Casimir bounds for Fe₁₆ as a ring of 4 linked cubanes

All 16 sites are Fe³⁺ (s = 5/2). H = Σ J Sᵢ·Sⱼ over 28 bonds (model values, cm⁻¹):
J = 40 on 1–16, 4–5, 8–9, 12–13
J = 20 on 1–2, 1–3, 1–4, 2–3, 2–4, 3–4, 5–6, 5–7, 5–8, 6–7, 6–8, 7–8, 9–10, 9–11, 9–12, 10–11, 10–12, 11–12, 13–14, 13–15, 13–16, 14–15, 14–16, 15–16
Bound E₀, the lowest of its 2.8×10¹² energies, by splitting H into solvable pieces.

Bounds, including those in the coupled state's steps, are rounded outwards (lower ones down, upper ones up). Gaps, the slack and its shares come from the printed numbers.

If H is a sum of pieces, E₀ is at least the sum of their lowest eigenvalues. S(A) sums the spins on the sites A, so S(A)² = Σ s(s+1) + 2Σ Sᵢ·Sⱼ. Two such spins of sizes a and b, coupled to c (written a ⊗ b → c), have S(A)·S(B) = [c(c+1) − a(a+1) − b(b+1)]/2. Images are under the 128 symmetries generated by (14 15), (10 11), (6 7), (2 3), (1 4)(5 16)(6 14)(7 15)(8 13)(9 12) and (1 5 9 13)(2 6 10 14)(3 7 11 15)(4 8 12 16).

Minimizing each bond, E₀ ≥ −24×20×(5/2)×(5/2 + 1) − 4×40×(5/2)×(5/2 + 1) = −5600. That would need S₁·S(2,3,4,16) = −4×8.75 = −35, below its minimum −27.5.

A star is a site with some of its neighbours. A linear program shares the couplings among stars:
  10 S₁·S(2,3,4,16) ≥ −10×(5/2)×(10 + 1) = −275 [8 images]
  10 S₁·S(2,3,16) ≥ −10×(5/2)×(15/2 + 1) = −212.5 [8 images]
  20 S₂·S₃ ≥ −20×(5/2)×(5/2 + 1) = −175; likewise S₆·S₇, S₁₀·S₁₁ and S₁₄·S₁₅
Pairs in several pieces get their full J: 2×10 = 20 on 1–2, 1–4; 4×10 = 40 on 1–16 (and pairs equivalent by symmetry). So E₀ ≥ −8×275 − 8×212.5 − 4×175 = −4600. No weights do better: ⟨Sᵢ·Sⱼ⟩ = −6.25 on 1–2, 1–4; −8.75 on 1–16, 2–3 (and images) obeys all such inequalities at this energy. But it makes S(1,2,3,4)² = 35 + 2×(−5×6.25 − 8.75) = −45, below its minimum 0.

Adding triangles and tetrahedra:
  10 S(1,2,3,4)² ≥ 0; likewise S(5,6,7,8)², S(9,10,11,12)² and S(13,14,15,16)²
  40 S₁·S₁₆ ≥ −40×(5/2)×(5/2 + 1) = −350; likewise S₄·S₅, S₈·S₉ and S₁₂·S₁₃
Subtract the squares' s(s+1) terms, 160×8.75 = 1400. So E₀ ≥ −4×350 − 1400 = −2800. Bicliques such as S(1,2)·S(3,4) gain nothing.

S(A)², S(B)² and S(A)·S(B) commute, so mixed pieces are solvable too, bonded or not:
  10.6 S₁·S(2,3,4,16) + 2.2 S(2,3,4,16)² is least at 5/2 ⊗ 6 → 7/2: 10.6×(−17.5) + 2.2×42 = −93.1 [8 images]
  −0.4 S₁·S(13,14,15,16) + 0.5 S(13,14,15,16)² is least at 5/2 ⊗ 1 → 7/2: −0.4×2.5 + 0.5×2 = 0 [8 images]
  −4 S(1,16)·S(2,3,4) + 4.9 S(1,16)² + 0.5 S(2,3,4)² is least at 0 ⊗ 1/2 → 1/2: −4×0 + 4.9×0 + 0.5×0.75 = 0.375 [8 images]
  6 S(1,4)·S(2,3) + 2.4 S(1,4)² + 3.6 S(2,3)² is least at 5 ⊗ 5 → 0: 6×(−30) + 2.4×30 + 3.6×30 = 0 [4 images]
Pairs in several pieces get their full J: 10.6 + 6 + 4.4 + 3×1 − 4 = 20 on 1–2; 2×10.6 + 4.8 + 2×1 − 2×4 = 20 on 1–4; 4.4 − 0.4 − 4 = 0 on 1–5, 1–14; 2×10.6 + 2×9.8 − 2×0.4 = 40 on 1–16; 7.2 + 2×4.4 + 4×1 = 20 on 2–3 (and pairs equivalent by symmetry). Subtract the squares' s(s+1) terms, 224.8×8.75 = 1967. So E₀ ≥ −8×93.1 + 8×0.375 − 1967 = −2708.8.

Any state's mean energy bounds E₀ from above. A collinear state with 2, 3, 5, 6, 9, 10, 13, 16 down frustrates 1–4, 2–3, 5–6, 7–8, 9–10, 11–12, 13–16, 14–15 and gives −4×250 − 16×125 + 8×125 = −2000. In a coupled state Sᵢ acts as gᵢS(A) (projection theorem), with g = 1 at first. Joining A to B adds the energy K times the product S(A)·S(B), where K = Σ J gᵢgⱼ over the bonds between them:
  Align S(2,5) to 5: g = 1/2.
  Align S(3,16) to 5: g = 1/2.
  S(2,5) with S₄, 5 ⊗ 5/2 → 5/2: product (8.75 − 30 − 8.75)/2 = −15, K = 20×(1/2) + 40×(1/2) = 30, energy −450; g scales by (30 − 15)/8.75 = 12/7 and −5/7.
  S₁₀ with S₁₁, 5/2 ⊗ 5/2 → 0: product (0 − 8.75 − 8.75)/2 = −8.75, K = 20, energy −175.
  S₆ with S₇, 5/2 ⊗ 5/2 → 0: product (0 − 8.75 − 8.75)/2 = −8.75, K = 20, energy −175.
  S₁ with S(3,16), 5/2 ⊗ 5 → 5/2: product (8.75 − 8.75 − 30)/2 = −15, K = 20×(1/2) + 40×(1/2) = 30, energy −450; g scales by (8.75 − 15)/8.75 = −5/7 and 12/7.
  S(1,3,16) with S₁₂, 5/2 ⊗ 5/2 → 5: product (30 − 8.75 − 8.75)/2 = 6.25, K = 0, energy 0; g scales by 1/2 and 1/2.
  S(1,3,12,16) with S₁₃, 5 ⊗ 5/2 → 5/2: product (8.75 − 30 − 8.75)/2 = −15, K = 40×(1/2) + 20×(3/7) = 200/7, energy −3000/7; g scales by (30 − 15)/8.75 = 12/7 and −5/7.
  S₁₄ with S₁₅, 5/2 ⊗ 5/2 → 0: product (0 − 8.75 − 8.75)/2 = −8.75, K = 20, energy −175.
  S(2,4,5) with S₉, 5/2 ⊗ 5/2 → 5: product (30 − 8.75 − 8.75)/2 = 6.25, K = 0, energy 0; g scales by 1/2 and 1/2.
  S(2,4,5,9) with S₈, 5 ⊗ 5/2 → 5/2: product (8.75 − 30 − 8.75)/2 = −15, K = 20×(3/7) + 40×(1/2) = 200/7, energy −3000/7; g scales by (30 − 15)/8.75 = 12/7 and −5/7.
  S(1,3,12,13,16) with S(2,4,5,8,9), 5/2 ⊗ 5/2 → 0: product (0 − 8.75 − 8.75)/2 = −8.75, K = 2×20×(−30/49)×(36/49) + 20×(−30/49)×(−30/49) + 20×(36/49)×(36/49) + 20×(6/7)×(6/7) > 14.993, energy < −131.18.
So E₀ ≤ −2×450 − 3×175 − 2×3000/7 − 131.18 < −2413.3, with S = 0.

method | certified E₀ | relative gap to −2468.8
28 bonds | ≥ −5600.0 | 127%
+ 120 stars | ≥ −4600.0 | 86%
+ 20 triangles and tetrahedra | ≥ −2800.0 | 13%
+ 12 bicliques | ≥ −2800.0 | 13%
28 pieces as above | ≥ −2708.8 | 9.7%
best mixed pieces found on pairs, ≤ 6 connected sites, stars or bicliques (0.2 s) | ≥ −2707.7 | 9.7%
SDP, ⟨O†O⟩ ≥ 0 for O linear in the spins (13 moments, <0.1 s) | ≥ −2800.1 | 13%
SDP, O quadratic (399 moments, 0.8 s) | ≥ −2474.8 | 0.24%
collinear | ≤ −2000.0 | 19%
coupled | ≤ −2413.3 | 2.2%
matrix-product state (80 multiplets kept, S = 0, 10 s) | ≤ −2468.8 | 0

Uncertified ⟨Sᵢ·Sⱼ⟩, averaged over images, in the matrix-product state (coupled state in brackets): 0.00 (−0.45) on 1–2, −6.49 (−5.64) on 1–4, −7.81 (−7.50) on 1–16, −8.75 (−7.74) on 2–3. The last split's slack, −2468.8 + 2708.8 = 240, divides among its pieces by how far their means in that state (from unrounded correlations) exceed their minima:
piece | mean | minimum | share with images
−4 S(1,16)·S(2,3,4) + 4.9 S(1,16)² + 0.5 S(2,3,4)² | 17.4 | 0.375 | 57%
6 S(1,4)·S(2,3) + 2.4 S(1,4)² + 3.6 S(2,3)² | 10.8 | 0 | 18%
10.6 S₁·S(2,3,4,16) + 2.2 S(2,3,4,16)² | −88.8 | −93.1 | 14%
−0.4 S₁·S(13,14,15,16) + 0.5 S(13,14,15,16)² | 3.2 | 0 | 11%